Casimir bounds for spins 1 on a ring of 14 with second-neighbour bonds

All 14 sites have spin s = 1. H = Σ J Sᵢ·Sⱼ over 28 bonds:
J = 1 on 1–2, 1–14, 2–3, 3–4, 4–5, 5–6, 6–7, 7–8, 8–9, 9–10, 10–11, 11–12, 12–13, 13–14
J = −1 on 1–3, 1–13, 2–4, 2–14, 3–5, 4–6, 5–7, 6–8, 7–9, 8–10, 9–11, 10–12, 11–13, 12–14
Bound E₀, the lowest of its 4,782,969 energies, by splitting H into solvable pieces.

Bounds are rounded outwards (lower ones down, upper ones up). Gaps, the slack and its shares come from the printed numbers.

If H is a sum of pieces, E₀ is at least the sum of their lowest eigenvalues. S(A) sums the spins on the sites A, so S(A)² = Σ s(s+1) + 2Σ Sᵢ·Sⱼ. Two such spins of sizes a and b, coupled to c (written a ⊗ b → c), have S(A)·S(B) = [c(c+1) − a(a+1) − b(b+1)]/2. Images are under the 28 symmetries generated by (2 14)(3 13)(4 12)(5 11)(6 10)(7 9) and (1 2 3 4 5 6 7 8 9 10 11 12 13 14).

Minimizing each bond, E₀ ≥ −14×1×(1 + 1) − 14×1×1 = −42. That would need S₁·S(2,14) = −2×2 = −4, below its minimum −3.

A star is a site with some of its neighbours. A linear program shares the couplings among stars:
  0.5 S₁·S(2,14) ≥ −0.5×1×(2 + 1) = −1.5 [14 images]
  −S₁·S₃ ≥ −1×1 = −1 [14 images]
Pairs in several pieces get their full J: 2×0.5 = 1 on 1–2 (and pairs equivalent by symmetry). So E₀ ≥ −14×1.5 − 14×1 = −35. Triangles such as S(1,2,3)² gain nothing. Bicliques such as S(1,2)·S(3,14) gain nothing.

Any state's mean energy bounds E₀ from above. A collinear state with 2, 4, 6, 8, 10, 12, 14 down satisfies every bond and gives −28×1 = −28. In a coupled state Sᵢ acts as gᵢS(A) (projection theorem), with g = 1 at first. Joining A to B adds the energy K times the product S(A)·S(B), where K = Σ J gᵢgⱼ over the bonds between them:
  Align S(1,3,5,7,9,11,13) to 7: g = 1/7, inner bonds −7×1×1 = −7.
  Align S(2,4,6,8,10,12,14) to 7: g = 1/7, inner bonds −7×1×1 = −7.
  S(1,3,5,7,9,11,13) with S(2,4,6,8,10,12,14), 7 ⊗ 7 → 0: product (0 − 56 − 56)/2 = −56, K = 14×1×(1/7)×(1/7) = 2/7, energy −16.
So E₀ ≤ −2×7 − 16 = −30, with S = 0.

method | certified E₀ | relative gap to −32.056
28 bonds | ≥ −42.000 | 31%
+ 154 stars | ≥ −35.000 | 9.2%
+ 14 triangles | ≥ −35.000 | 9.2%
+ 14 bicliques | ≥ −35.000 | 9.2%
+ mixtures of S(A)², S(B)², S(A)·S(B) on pairs, ≤ 6 connected sites, stars or bicliques (<0.1 s) | ≥ −35.000 | 9.2%
SDP, ⟨O†O⟩ ≥ 0 for O linear in the spins (7 moments, <0.1 s) | ≥ −56.001 | 75%
SDP, O quadratic (194 moments, 0.2 s) | ≥ −32.269 | 0.66%
collinear | ≤ −28.000 | 13%
coupled | ≤ −30.000 | 6.4%
matrix-product state (80 multiplets kept, S = 0, 0.8 s) | ≤ −32.056 | 0

Uncertified ⟨Sᵢ·Sⱼ⟩, averaged over images, in the matrix-product state (coupled state in brackets): −1.349 (−1.143) on 1–2, 0.941 (1.000) on 1–3. The last split's slack, −32.056 + 35 = 2.944, divides among its pieces by how far their means in that state (from unrounded correlations) exceed their minima:
piece | mean | minimum | share with images
0.5 S₁·S(2,14) | −1.349 | −1.5 | 72%
−S₁·S₃ | −0.941 | −1 | 28%